Rotating before bounding: the transverse-field Ising model on a triangle with a tail

Each site has a spin ½ with Pauli matrices X, Y, Z, and a string is a product of these. Enclose the lowest eigenvalue E₀ of
  (a) H = Z₁Z₂ + Z₁Z₃ + Z₂Z₃ + Z₃Z₄ − X₁ − X₂ − 3X₃ − X₄
  (b) H = −3Z₁Z₂ − Z₁Z₃ − Z₂Z₃ − Z₃Z₄ − 2X₁ − 2X₂ − X₃ − X₄
  (c) H = −3Z₁Z₂ − Z₁Z₃ − Z₂Z₃ − Z₃Z₄ − 3X₁ − 3X₂ − 2X₃ − 3X₄

Bounds, including intermediate ones, are rounded outwards (lower ones down, upper ones up). Percentages come from the rounded numbers as printed.

(a) A sum Σ aP of mutually anticommuting strings squares to Σ a², so it is at least −√(Σ a²). Splitting the terms into such groups,
  −X₁ + Z₁Z₂ ≥ −√(1 + 1) = −√2
  −X₂ + Z₂Z₃ ≥ −√(1 + 1) = −√2
  −3X₃ + Z₁Z₃ ≥ −√(9 + 1) = −√10
  −X₄ + Z₃Z₄ ≥ −√(1 + 1) = −√2
and E₀ ≥ −3√2 − √10 ≥ −7.4050.

A unitary U = exp(iθG/2) keeps the spectrum but changes this bound, so G and θ can be chosen to improve it. A string P that anticommutes with G becomes U†PU = cP + i·sPG, where c = cos θ and s = sin θ. G = Z₁Y₃ with c = 0.96, s = −0.28 sends
  Z₁Z₃ → 0.96Z₁Z₃ − 0.28X₃, Z₂Z₃ → 0.96Z₂Z₃ − 0.28Z₁Z₂X₃, Z₃Z₄ → 0.96Z₃Z₄ − 0.28Z₁X₃Z₄, −X₁ → −0.96X₁ + 0.28Y₁Y₃, −3X₃ → −2.88X₃ − 0.84Z₁Z₃
and gives H′ = Z₁Z₂ + 0.12Z₁Z₃ − 3.16X₃ + 0.96Z₂Z₃ − 0.28Z₁Z₂X₃ + 0.96Z₃Z₄ − 0.28Z₁X₃Z₄ − 0.96X₁ + 0.28Y₁Y₃ − X₂ − X₄.

Grouping again,
  −0.96X₁ − 0.28Z₁Z₂X₃ + 0.12Z₁Z₃ ≥ −1.008
  −X₂ + Z₁Z₂ ≥ −1.415
  −3.16X₃ + 0.96Z₂Z₃ + 0.28Y₁Y₃ ≥ −3.315
  −X₄ − 0.28Z₁X₃Z₄ + 0.96Z₃Z₄ ≥ −1.415
so E₀ ≥ −7.153.

For an upper bound, use the original H and start from the state with X₁ = X₂ = X₃ = X₄ = 1. Apply U in turn for
  G = Z₁Y₂, c₁ = 15/17, s₁ = −8/17
  G = Z₃Y₄, c₂ = 24/25, s₂ = −7/25
  G = Y₂Z₃, c₃ = 40/41, s₃ = −9/41
Only products of the fixed strings have nonzero means in the starting state, so ⟨Z₁Z₂⟩ = s₁c₃ = −320/697, ⟨Z₁Z₃⟩ = 0, ⟨Z₂Z₃⟩ = c₁s₃ = −135/697, ⟨Z₃Z₄⟩ = s₂ = −7/25, ⟨X₁⟩ = c₁ = 15/17, ⟨X₂⟩ = c₁c₃ = 600/697, ⟨X₃⟩ = c₂c₃ = 192/205, ⟨X₄⟩ = c₂ = 24/25. This gives ⟨H⟩ = −320/697 − 135/697 − 7/25 − 15/17 − 600/697 − 3·(192/205) − 24/25 ≤ −6.4457.

Hence −7.153 ≤ E₀ ≤ −6.4457, a gap of 11% of the trial energy's depth below the spectrum's mean (at 0). Numerically (uncertified) E₀ ≈ −6.4944, so the lower bound has 93% of the slack.

(b) Grouping the terms,
  −2X₁ − 3Z₁Z₂ ≥ −√(4 + 9) = −√13
  −2X₂ − Z₂Z₃ ≥ −√(4 + 1) = −√5
  −X₃ − Z₁Z₃ ≥ −√(1 + 1) = −√2
  −X₄ − Z₃Z₄ ≥ −√(1 + 1) = −√2
and E₀ ≥ −2√2 − √5 − √13 ≥ −8.6701.

G = Y₁Z₂ with c = 0.96, s = −0.28 sends
  −3Z₁Z₂ → −2.88Z₁Z₂ + 0.84X₁, −Z₁Z₃ → −0.96Z₁Z₃ + 0.28X₁Z₂Z₃, −2X₁ → −1.92X₁ − 0.56Z₁Z₂, −2X₂ → −1.92X₂ + 0.56Y₁Y₂
and gives H′ = −3.44Z₁Z₂ − 1.08X₁ − 0.96Z₁Z₃ + 0.28X₁Z₂Z₃ − Z₂Z₃ − Z₃Z₄ − 1.92X₂ + 0.56Y₁Y₂ − X₃ − X₄.

Grouping again,
  −1.08X₁ + 0.56Y₁Y₂ − 0.96Z₁Z₃ ≥ −1.55
  −1.92X₂ − 3.44Z₁Z₂ + 0.28X₁Z₂Z₃ ≥ −3.95
  −X₃ − Z₂Z₃ ≥ −1.415
  −X₄ − Z₃Z₄ ≥ −1.415
so E₀ ≥ −8.33.

For an upper bound, use the original H and start from the state with X₁ = X₂ = X₃ = X₄ = 1. Apply U in turn for
  G = Z₁Y₂, c₁ = 4/5, s₁ = 3/5
  G = Z₂Y₃, c₂ = 15/17, s₂ = 8/17
  G = Z₃Y₄, c₃ = 15/17, s₃ = 8/17
  G = Y₁Z₃, c₄ = 24/25, s₄ = 7/25
Then ⟨Z₁Z₂⟩ = s₁c₄ + c₁s₂s₄ = 1448/2125, ⟨Z₁Z₃⟩ = s₁s₂c₄ + c₁s₄ = 1052/2125, ⟨Z₂Z₃⟩ = s₂ = 8/17, ⟨Z₃Z₄⟩ = s₃ = 8/17, ⟨X₁⟩ = c₁c₄ − s₁s₂s₄ = 1464/2125, ⟨X₂⟩ = c₁c₂ = 12/17, ⟨X₃⟩ = c₂c₃c₄ = 216/289, ⟨X₄⟩ = c₃ = 15/17. This gives ⟨H⟩ = −3·(1448/2125) − 1052/2125 − 8/17 − 8/17 − 2·(1464/2125) − 2·(12/17) − 216/289 − 15/17 ≤ −7.8998.

Hence −8.33 ≤ E₀ ≤ −7.8998, a gap of 5.4% of the trial energy's depth below the spectrum's mean (at 0). Numerically E₀ ≈ −7.9816, so the lower bound has 81% of the slack.

(c) Grouping the terms,
  −3X₁ − 3Z₁Z₂ ≥ −√(9 + 9) = −3√2
  −3X₂ − Z₂Z₃ ≥ −√(9 + 1) = −√10
  −2X₃ − Z₁Z₃ ≥ −√(4 + 1) = −√5
  −3X₄ − Z₃Z₄ ≥ −√(9 + 1) = −√10
and E₀ ≥ −3√2 − √5 − 2√10 ≥ −12.8033.

G = Y₁Z₂ with c = 0.6, s = 0.8 sends
  −3Z₁Z₂ → −1.8Z₁Z₂ − 2.4X₁, −Z₁Z₃ → −0.6Z₁Z₃ − 0.8X₁Z₂Z₃, −3X₁ → −1.8X₁ + 2.4Z₁Z₂, −3X₂ → −1.8X₂ − 2.4Y₁Y₂
and gives H′ = 0.6Z₁Z₂ − 4.2X₁ − 0.6Z₁Z₃ − 0.8X₁Z₂Z₃ − Z₂Z₃ − Z₃Z₄ − 1.8X₂ − 2.4Y₁Y₂ − 2X₃ − 3X₄.

Grouping again,
  −4.2X₁ − 2.4Y₁Y₂ − 0.6Z₁Z₃ ≥ −4.875
  −1.8X₂ + 0.6Z₁Z₂ − 0.8X₁Z₂Z₃ ≥ −2.06
  −2X₃ − Z₂Z₃ ≥ −2.237
  −3X₄ − Z₃Z₄ ≥ −3.163
so E₀ ≥ −12.335.

For an upper bound, use the original H and start from the state with X₁ = X₂ = X₃ = X₄ = 1. Apply U in turn for
  G = Z₁Y₂, c₁ = 15/17, s₁ = 8/17
  G = Z₂Y₃, c₂ = 24/25, s₂ = 7/25
  G = Z₁Y₃, c₃ = 24/25, s₃ = 7/25
  G = Z₃Y₄, c₄ = 40/41, s₄ = 9/41
Then ⟨Z₁Z₂⟩ = s₁ = 8/17, ⟨Z₁Z₃⟩ = s₁s₂c₃ + c₂s₃ = 168/425, ⟨Z₂Z₃⟩ = s₂c₃ + s₁c₂s₃ = 168/425, ⟨Z₃Z₄⟩ = s₄ = 9/41, ⟨X₁⟩ = c₁c₃ = 72/85, ⟨X₂⟩ = c₁c₂ = 72/85, ⟨X₃⟩ = c₂c₃c₄ − s₁s₂s₃c₄ = 3008/3485, ⟨X₄⟩ = c₄ = 40/41. This gives ⟨H⟩ = −3·(8/17) − 168/425 − 168/425 − 9/41 − 3·(72/85) − 3·(72/85) − 2·(3008/3485) − 3·(40/41) ≤ −12.1573.

Hence −12.335 ≤ E₀ ≤ −12.1573, a gap of 1.5% of the trial energy's depth below the spectrum's mean (at 0). Numerically E₀ ≈ −12.1756, so the lower bound has 90% of the slack.